Two-electron density-matrix bounds for AsBr₂, (5e, 5o)

The model geometry is C2v, with these bond lengths in Å: each As–Br 2.32. Angle: Br1–As–Br2 102°. H is the Coulomb Hamiltonian of 5 electrons in the 5 natural orbitals of a ²B₁ CASSCF/cc-pVDZ solution, with 49 inner orbitals (20 a₁, 6 a₂, 8 b₁, 15 b₂) kept full. This finite model is defined by its integrals in double precision, and its lower bounds say nothing about the continuum.

Orbitals (C2v labels; main atomic weights):
1 (b₂): σ(As–Br); Br 4p 68%, As 4p 30%
2 (a₁): on As; As 4s 54%, As 4p 31%
3 (b₁): As 4pπ
4 (b₂): σ*(As–Br); As 4p 61%, Br 4p 25%, non-valence 10%
5 (a₁): σ*(As–Br); As 4p 38%, Br 4p 21%, non-valence 33%

The determinant Φ with occupations |22100⟩ and unpaired spins up lies at −7378.9905 hartree. E is H's lowest doublet eigenvalue, in millihartree (mEh) from there, and −E will be called the correlation energy. How closely does each positivity condition bound E, and what does it forbid?

Energy bounds are rounded outwards (lower ones down, upper ones up). The gaps and percentages that follow come from the printed numbers, and are rounded up where marked ≤ and down where marked ≥.

⟨H⟩ is linear in the one- and two-electron density matrices (the moments), so its minimum under conditions that every state obeys is a lower bound, here certified in interval arithmetic. The minimizing moments are called the optimum. With annihilators a, occupations n = a†a and their total N, ⟨B†B⟩ ≥ 0 for any linear combination B of monomials aa (D), a†a† (Q) or a†a (G). For aaa (T1) or a†aa (T2), the three-electron terms cancel in ⟨B†B + BB†⟩ ≥ 0. With S_z = S = 1/2, the sum rules are ⟨X(N↑ − 3)⟩ = ⟨X(N↓ − 2)⟩ = ⟨XS₊⟩ = 0 for X = 1 or a†a. They fix 3 ↑↑, 6 ↑↓ and 1 ↓↓ electron pairs, and 1, 6 and 3 hole pairs. The 153 distinct moments fill blocks of these sizes.
operators | A₁ | A₂ | B₁ | B₂
D, Q, ΔS_z = 0 | 9 | 4 | 4 | 8
D, Q, ΔS_z = ±1 | 2 | 2 | 2 | 4
G, ΔS_z = 0 | 18 | 8 | 8 | 16
G, ΔS_z = ±1 | 9 | 4 | 4 | 8
T1, ΔS_z = ±1/2 | 14 | 12 | 10 | 14
T1, ΔS_z = ±3/2 | 2 | 4 | 2 | 2
T2, ΔS_z = ±1/2 | 52 | 36 | 35 | 52
T2, ΔS_z = ±3/2 | 14 | 12 | 10 | 14

H couples Φ by V = 80 mEh to a function with occupations |20120⟩ that lies Δ = 750 above it, so those two alone reach about Δ/2 − √(V² + Δ²/4) = −8.4. Full CI (19 ²B₁ functions) gives a state Ψ with the leading weights |22100⟩ 0.971, |20120⟩ 0.010, |20102⟩ 0.0060, |21101⟩ 0.0056, |11111⟩ 0.0041, |02120⟩ 0.0023 and occupations 1.990, 1.958, 1.000, 0.030, 0.022. Ψ proves E ≤ −23.9829 and is numerically exact, so a lower bound's gap to that is its own slack. Among cheaper upper bounds, CISD (14 functions) gives −23.792 and CISDT (18 functions) gives −23.871, with excitations counted by orbital occupations.

In the ladder, Pauli caps each spin orbital at one electron. An eigenvalue is the least value of a condition's mean square over B with coefficients of norm 1, and the last column has those below −10⁻⁵ of the next two conditions, at each optimum.
conditions | E ≥ | gap | gap over −E | seconds | eigenvalues
D | −627 | 603.0171 | 2514% | 0.02 | Q −1.5, G −3.8
D+Pauli | −324 | 300.0171 | 1251% | 0.02 | Q −0.94, G −2.2
DQ | −43.80 | 19.8171 | 83% | 0.04 | G −0.12, T1 −0.051
DG | −26.86 | 2.8771 | 12% | 0.07 | Q −0.014, T1 −0.013
DQG | −25.110 | 1.1271 | 4.7% | 0.08 | T1 −0.0040, T2 −0.0067
DQG+T1 | −24.0147 | 0.0318 | 0.13% | 0.2 | T2 −0.00012
DQG+T2 | −23.9832 | 0.0003 | 0.0013% | 0.3 | –
DQG+T1+T2 | −23.9831 | 0.0002 | ≤ 0.00084% | 0.4 | –

D alone lets orbital 1 [σ(As–Br)] hold 2.41 electrons, and Pauli closes 50% of the D gap.

The D+Pauli optimum violates Q, for example on orbital 1 [σ(As–Br)]. For B = a†₁↑a†₁↓, B†B = (1−n₁↑)(1−n₁↓) = 1 − n₁↑ − n₁↓ + n₁↑n₁↓ has the mean 0.003 in Ψ, but −0.884 in that optimum. In all, Q closes 93% of the D+Pauli gap. Imposing this inequality alone gives E ≥ −255, or 25% of the gain from Q.

The DQ optimum violates G, for example on orbitals 1 [σ(As–Br)] and 2 [on As]. Take B₁ = a†₂↑a₁↓ and B₂ = a†₁↑a₂↓.
rounded mean of | Ψ | DQ
B₁†B₁ = n₁↓(1−n₂↑) = n₁↓ − n₁↓n₂↑ | 0.017 | 0.003
B₂†B₂ = (1−n₁↑)n₂↓ = n₂↓ − n₁↑n₂↓ | 0.003 | 0.000
B₁†B₂ = a†₁↓a₂↑a†₁↑a₂↓ = −a†₁↑a†₁↓a₂↓a₂↑ | −0.006 | −0.022
In the last column B₂ has a mean square of about zero, which by Cauchy–Schwarz leaves no room for such a cross term. For B = B₁ + B₂, ⟨B†B⟩ = 0.003 + 0.000 − 2×0.022 = −0.041, against 0.008 in Ψ. In all, G closes 94% of the DQ gap. Imposing this 2×2 block alone gives E ≥ −41.55, or 12% of the gain from G. All of G on these 2 orbitals gives E ≥ −40.62, or 17% of that gain.

The DG optimum violates Q, for example on orbitals 1 [σ(As–Br)] and 4 [σ*(As–Br)]. Take B₁ = a†₄↑a†₄↓ and B₂ = a†₁↑a†₁↓.
rounded mean of | Ψ | DG
B₁†B₁ = (1−n₄↑)(1−n₄↓) = 1 − n₄↑ − n₄↓ + n₄↑n₄↓ | 0.983 | 0.983
B₂†B₂ = (1−n₁↑)(1−n₁↓) = 1 − n₁↑ − n₁↓ + n₁↑n₁↓ | 0.003 | 0.001
B₁†B₂ = a₄↓a₄↑a†₁↑a†₁↓ = a†₁↑a†₁↓a₄↓a₄↑ | −0.048 | −0.068
In the last column the cross term's size exceeds the Cauchy–Schwarz limit √(0.983×0.001) = 0.031. For B = B₁ + 10B₂, ⟨B†B⟩ = 0.983 + 100×0.001 − 20×0.068 = −0.277, against 0.323 in Ψ. In all, Q closes 61% of the DG gap. Imposing this 2×2 block alone gives E ≥ −26.64, or 13% of the gain from Q. All of Q on these 2 orbitals gives E ≥ −26.55, or 18% of that gain.

The DQG optimum violates T1, for example on orbitals 2 [on As] and 4, 5 [σ*(As–Br)]. Take B₁ = a₅↑a₄↓a₄↑ and B₂ = a₅↑a₂↓a₂↑ (braces are anticommutators).
rounded mean of | Ψ | DQG
{B₁†, B₁} = n₄↑n₄↓n₅↑ + (1−n₄↑)(1−n₄↓)(1−n₅↑) = 1 − n₄↑ − n₄↓ − n₅↑ + n₄↑n₄↓ + n₄↑n₅↑ + n₄↓n₅↑ | 0.9721 | 0.9771
{B₂†, B₂} = n₂↑n₂↓n₅↑ + (1−n₂↑)(1−n₂↓)(1−n₅↑) | 0.0104 | 0.0092
{B₁†, B₂} = [n₅↑ + (1−n₅↑)]a†₄↑a†₄↓a₂↓a₂↑ = a†₄↑a†₄↓a₂↓a₂↑ | −0.0991 | −0.1032
In the last column the cross term's size exceeds the Cauchy–Schwarz limit √(0.9771×0.0092) = 0.0948. For B = B₁ + 8B₂, ⟨B†B + BB†⟩ = 0.9771 + 64×0.0092 − 16×0.1032 = −0.0853, against 0.0521 in Ψ. In all, T1 closes 97% of the DQG gap. Imposing this 2×2 block alone gives E ≥ −24.991, or 11% of the gain from T1. All of T1 on these 3 orbitals gives E ≥ −24.806, or 28% of that gain.

The DQG optimum violates T2, for example on orbitals 2 [on As], 3 [As 4pπ] and 5 [σ*(As–Br)]. Take B₁ = a†₃↓a₃↑a₂↑ and B₂ = a†₂↓a₅↑a₂↑.
rounded mean of | Ψ | DQG
{B₁†, B₁} = n₂↑n₃↑(1−n₃↓) + (1−n₂↑)(1−n₃↑)n₃↓ = n₃↓ + n₂↑n₃↑ − n₂↑n₃↓ − n₃↑n₃↓ | 0.9769 | 0.9803
{B₂†, B₂} = n₂↑(1−n₂↓)n₅↑ + (1−n₂↑)n₂↓(1−n₅↑) | 0.0049 | 0.0021
{B₁†, B₂} = −[n₂↑ + (1−n₂↑)]a†₂↓a†₃↑a₅↑a₃↓ = −a†₂↓a†₃↑a₅↑a₃↓ | 0.0605 | 0.0649
In the last column the cross term's size exceeds the Cauchy–Schwarz limit √(0.9803×0.0021) = 0.0454. For B = B₁ − 11B₂, ⟨B†B + BB†⟩ = 0.9803 + 121×0.0021 − 22×0.0649 = −0.1934, against 0.2388 in Ψ. In all, T2 closes 99.97% of the DQG gap. Imposing this 2×2 block alone gives E ≥ −24.995, or 10% of the gain from T2. All of T2 on these 3 orbitals gives E ≥ −24.788, or 29% of that gain.

The DQG+T1 optimum violates T2, for example on orbitals 1 [σ(As–Br)], 2 [on As], 3 [As 4pπ] and 4, 5 [σ*(As–Br)]. Take B₁ = a†₃↑a₄↓a₃↓, B₂ = a†₅↑a₄↓a₂↓, B₃ = a†₄↑a₅↓a₂↓ and B₄ = a†₄↑a₄↓a₁↓, with {B₁†, B₃} = 0.
rounded mean of | Ψ | DQG+T1
{B₁†, B₁} = (1−n₃↑)n₃↓n₄↓ + n₃↑(1−n₃↓)(1−n₄↓) = n₃↑ − n₃↑n₃↓ − n₃↑n₄↓ + n₃↓n₄↓ | 0.98133 | 0.98122
{B₂†, B₂} = n₂↓n₄↓(1−n₅↑) + (1−n₂↓)(1−n₄↓)n₅↑ | 0.01208 | 0.01213
{B₃†, B₃} = n₂↓(1−n₄↑)n₅↓ + (1−n₂↓)n₄↑(1−n₅↓) | 0.01039 | 0.01042
{B₄†, B₄} = n₁↓(1−n₄↑)n₄↓ + (1−n₁↓)n₄↑(1−n₄↓) | 0.00140 | 0.00138
{B₁†, B₂} = −[n₄↓ + (1−n₄↓)]a†₃↓a†₅↑a₃↑a₂↓ = −a†₃↓a†₅↑a₃↑a₂↓ | 0.06049 | 0.06051
{B₁†, B₄} = −[n₄↓ + (1−n₄↓)]a†₃↓a†₄↑a₃↑a₁↓ = −a†₃↓a†₄↑a₃↑a₁↓ | −0.01681 | −0.01710
{B₂†, B₃} = −[n₂↓ + (1−n₂↓)]a†₄↑a†₄↓a₅↓a₅↑ = −a†₄↑a†₄↓a₅↓a₅↑ | −0.00858 | −0.00860
{B₂†, B₄} = −[n₄↓ + (1−n₄↓)]a†₂↓a†₄↑a₅↑a₁↓ = −a†₂↓a†₄↑a₅↑a₁↓ | 0.00187 | 0.00196
{B₃†, B₄} = [(1−n₄↑) + n₄↑]a†₂↓a†₅↓a₄↓a₁↓ = a†₂↓a†₅↓a₄↓a₁↓ | −0.00270 | −0.00265
For B = B₁ − 10B₂ − 4B₃ + 17B₄, the last column gives ⟨B†B + BB†⟩ = 0.98122 + 100×0.01213 + 16×0.01042 + 289×0.00138 − 20×0.06051 − 34×0.01710 − 80×0.00860 − 340×0.00196 + 136×0.00265 = −0.02584, against 0.02383 in Ψ. In all, T2 closes 99.4% of the DQG+T1 gap. Imposing this 4×4 block alone gives E ≥ −24.0108, or 12% of the gain from T2.

The optima's moments, here and above, are uncertified. In this selection, n with no arrow counts both spins.
rounded mean of | Ψ | DQG+T1+T2 | DQG+T1 | DQG | DQ
n₁ | 1.990 | 1.990 | 1.990 | 1.986 | 1.957
n₂ | 1.958 | 1.958 | 1.958 | 1.958 | 1.944
n₃ | 1.000 | 1.000 | 1.000 | 1.000 | 1.000
n₄ | 0.030 | 0.030 | 0.030 | 0.032 | 0.056
n₅ | 0.022 | 0.022 | 0.023 | 0.024 | 0.044
a†₄↑a†₄↓a₂↓a₂↑ | −0.099 | −0.099 | −0.099 | −0.103 | −0.111
a†₅↑a†₅↓a₂↓a₂↑ | −0.076 | −0.076 | −0.077 | −0.077 | −0.123
a†₄↑a†₄↓a₁↓a₁↑ | −0.048 | −0.048 | −0.049 | −0.051 | −0.131

So −23.9831 ≤ E ≤ −23.9829. CISD provably holds at least 23.792/25.110 ≥ 94.7% of the correlation energy by DQG, and 23.792/23.9831 ≥ 99.2% by DQG+T1+T2.